Ternary alloy on the NbO net: how to share the energy among clusters

The infinite NbO net consists of the integer points (x, y, z) with one or two odd coordinates, with metric R² = x² + y² + z². Each site holds an atom X, Y or Z. An X or Y has the energy −μ, and a pair of them has V, labelled by its symmetry class and species. Z has no energy.

class | R² | example | pairs per site
1 | 1 | (1,0,0) to (1,1,0) | 2
2 | 2 | (1,0,0) to (0,1,0) | 4

Bound the ground-state energy per site, E₀, for (V₁_XX, V₁_YY, V₁_XY, V₂_XX, V₂_YY, V₂_XY, μ_X, μ_Y) = (6, −6, 4, 2, 4, −2, 5, 6), (12, 5, 8, 3, 1, −3, 9, 6) and (−3, 2, 1, 3, 3, 3, 2, 7).

With θ and P the fractions of sites and of ordered pairs that hold those species, the energy per site is E = 2V₁_XX P₁_XX + 2V₁_YY P₁_YY + 4V₁_XY P₁_XY + 4V₂_XX P₂_XX + 4V₂_YY P₂_YY + 8V₂_XY P₂_XY − μ_X θ_X − μ_Y θ_Y. If a cluster's energy ε averages to E over its symmetry images, then E₀ ≥ min ε. Equal shares divide each coefficient by the number of such terms in the cluster. Optimized shares, from a linear program, move weight between terms that are congruent under the lattice's symmetries. Consistent marginals also allow differences of congruent products that are not in H, which average to zero too. Every bound is checked exactly on all states. The clusters need not be nested, and a site's letter also stands for its value.

sites | cluster | terms in θ_X, θ_Y, P₁_XX, P₁_YY, P₁_XY, P₂_XX, P₂_YY, P₂_XY | states up to symmetry
3 | a (1,0,0), b (0,1,0), c (1,1,0) | 3, 3, 2, 2, 4, 1, 1, 2 | 18
6 | a (1,0,0), b (0,1,0), c (1,1,0), d (0,0,1), e (1,0,1), f (0,1,1) | 6, 6, 6, 6, 12, 6, 6, 12 | 92
7 | a (0,0,−1), b (0,−1,0), c (−1,0,0), d (1,0,0), e (0,1,0), f (1,1,0), g (0,0,1) | 7, 7, 2, 2, 4, 12, 12, 24 | 810

The 3-site cluster can be checked by hand. The table below lists its states up to symmetry, with their sums of the terms in θ_X, θ_Y, P₁_XX, P₁_YY, P₁_XY, P₂_XX, P₂_YY, P₂_XY, and their energies.
For (6, −6, 4, 2, 4, −2, 5, 6), equal shares for (θ_X, θ_Y, P₁_XX, P₁_YY, P₁_XY, P₂_XX, P₂_YY, P₂_XY) are (−5/3, −2, 6, −6, 4, 8, 16, −8), which gives ε₁ ≥ −47/3. Adding −(16/3)cˣ + (8/3)(aˣ + bˣ) + cʸ − (1/2)(aʸ + bʸ) + 3(aˣcʸ + bˣcʸ) − 3(aʸcˣ + bʸcˣ) (aˣ is 1 if a holds X, and otherwise 0), which averages to 0, gives ε₁′ ≥ −19/2.
For (12, 5, 8, 3, 1, −3, 9, 6), equal shares are (−3, −2, 12, 5, 8, 12, 4, −12), which gives ε₂ ≥ −17. Adding −(27/4)cˣ + (27/8)(aˣ + bˣ) − (31/4)cʸ + (31/8)(aʸ + bʸ), which averages to 0, gives ε₂′ ≥ −39/4.
For (−3, 2, 1, 3, 3, 3, 2, 7), equal shares are (−2/3, −7/3, −3, 2, 1, 12, 12, 12), which gives ε₃ ≥ −13/3. Adding (11/3)cˣ − (11/6)(aˣ + bˣ) + (1/3)cʸ − (1/6)(aʸ + bʸ) + (aˣcʸ + bˣcʸ) − (aʸcˣ + bʸcˣ), which averages to 0, gives ε₃′ ≥ −5/2.

abc | sums of its terms | 3ε₁ | 2ε₁′ | ε₂ | 8ε₂′ | 3ε₃ | 2ε₃′
ZZZ | 0, 0, 0, 0, 0, 0, 0, 0 | 0 | 0 | 0 | 0 | 0 | 0
ZZX | 1, 0, 0, 0, 0, 0, 0, 0 | −5 | −14 | −3 | −78 | −2 | 6
ZZY | 0, 1, 0, 0, 0, 0, 0, 0 | −6 | −2 | −2 | −78 | −7 | −4
ZXZ | 1, 0, 0, 0, 0, 0, 0, 0 | −5 | 2 | −3 | 3 | −2 | −5
ZXX | 2, 0, 1, 0, 0, 0, 0, 0 | 8 | 0 | 6 | 21 | −13 | −5
ZXY | 1, 1, 0, 0, 1, 0, 0, 0 | 1 | 14 | 3 | −11 | −6 | −5
ZYZ | 0, 1, 0, 0, 0, 0, 0, 0 | −6 | −5 | −2 | 15 | −7 | −5
ZYX | 1, 1, 0, 0, 1, 0, 0, 0 | 1 | −17 | 3 | 1 | −6 | 1
ZYY | 0, 2, 0, 1, 0, 0, 0, 0 | −30 | −19 | 1 | −23 | −8 | −5
XXZ | 2, 0, 0, 0, 0, 1, 0, 0 | 14 | 20 | 6 | 102 | 32 | 14
XXX | 3, 0, 2, 0, 0, 1, 0, 0 | 45 | 30 | 27 | 216 | 12 | 8
XXY | 2, 1, 0, 0, 2, 1, 0, 0 | 32 | 46 | 20 | 152 | 31 | 18
XYZ | 1, 1, 0, 0, 0, 0, 0, 1 | −35 | −19 | −17 | −78 | 27 | 14
XYX | 2, 1, 1, 0, 1, 0, 0, 1 | −10 | −19 | 0 | 4 | 19 | 14
XYY | 1, 2, 0, 1, 1, 0, 0, 1 | −47 | −19 | −6 | −52 | 29 | 18
YYZ | 0, 2, 0, 0, 0, 0, 1, 0 | 36 | 22 | 0 | 62 | 22 | 14
YYX | 1, 2, 0, 0, 2, 0, 1, 0 | 55 | 12 | 13 | 112 | 26 | 20
YYY | 0, 3, 0, 2, 0, 0, 1, 0 | −6 | −4 | 8 | 64 | 27 | 18

For (6, −6, 4, 2, 4, −2, 5, 6), take species X at (1,0,1); species Z at (1,0,0), (0,0,1); otherwise species Y, with periods (2,0,0), (0,2,0), (0,0,2) (6-site cell). Its moments (θ_X, θ_Y, P₁_XX, P₁_YY, P₁_XY, P₂_XX, P₂_YY, P₂_XY) are (1/6, 1/2, 0, 1/3, 0, 0, 1/6, 1/6), so E₀ ≤ −47/6. The table gives a lowest state of each cluster under equal shares, and its lower bounds. Gaps, in brackets, are relative to the ordering energy (a uniformly random configuration’s energy minus this one’s), −1 + 47/6 = 41/6. Consistent marginals gain nothing over optimized shares on these clusters. An entry “same” repeats the bound to its left.

sites | lowest state | equal | optimized
3 | XYY | −47/3 (115%) | −19/2 (24%)
6 | ZZXYYY | −47/6 | same
7 | XXYYYYX | −397/21 (162%) | −47/6

So E₀ = −47/6. On 3 sites equal shares pick XYY, which, averaged over the cluster's symmetries, gives ⟨aʸcˣ⟩ = 0 but ⟨aˣcʸ⟩ = 1/2, although these are congruent.

For (12, 5, 8, 3, 1, −3, 9, 6), take species X at (0,1,0); species Y at (1,0,0), (0,0,1); otherwise species Z, with periods (2,0,0), (0,2,0), (0,0,2) (6-site cell). Its moments are (1/6, 1/3, 0, 0, 0, 0, 1/6, 1/6), so E₀ ≤ −41/6. Gaps, in brackets, are relative to the ordering energy, 13/9 + 41/6 = 149/18. Consistent marginals gain nothing over optimized shares on these clusters.

sites | lowest state | equal | optimized
3 | XYZ | −17 (123%) | −39/4 (35%)
6 | ZZXZYY | −41/6 | same
7 | XYYYYZX | −38/3 (70%) | −41/6

So E₀ = −41/6. On 3 sites equal shares pick XYZ, which gives ⟨aʸ⟩ = 1/2 but ⟨cʸ⟩ = 0.

For (−3, 2, 1, 3, 3, 3, 2, 7), take species Y where y + z ≡ 0 mod 2; otherwise species Z (3-site cell). Its moments are (0, 1/3, 0, 0, 0, 0, 0, 0), so E₀ ≤ −7/3. Gaps, in brackets, are relative to the ordering energy, 23/9 + 7/3 = 44/9. Consistent marginals gain nothing over optimized shares on these clusters.

sites | lowest state | equal | optimized
3 | ZXX | −13/3 (41%) | −5/2 (3.4%)
6 | ZZYYZZ | −7/3 | same
7 | ZZZXXXZ | −41/7 (72%) | −7/3

So E₀ = −7/3. On 3 sites equal shares pick ZXX, which gives ⟨aˣ⟩ = 1/2 but ⟨cˣ⟩ = 1.

The linear programs for the two largest clusters took 0.04 s on 6 sites and 0.4 s on 7 sites.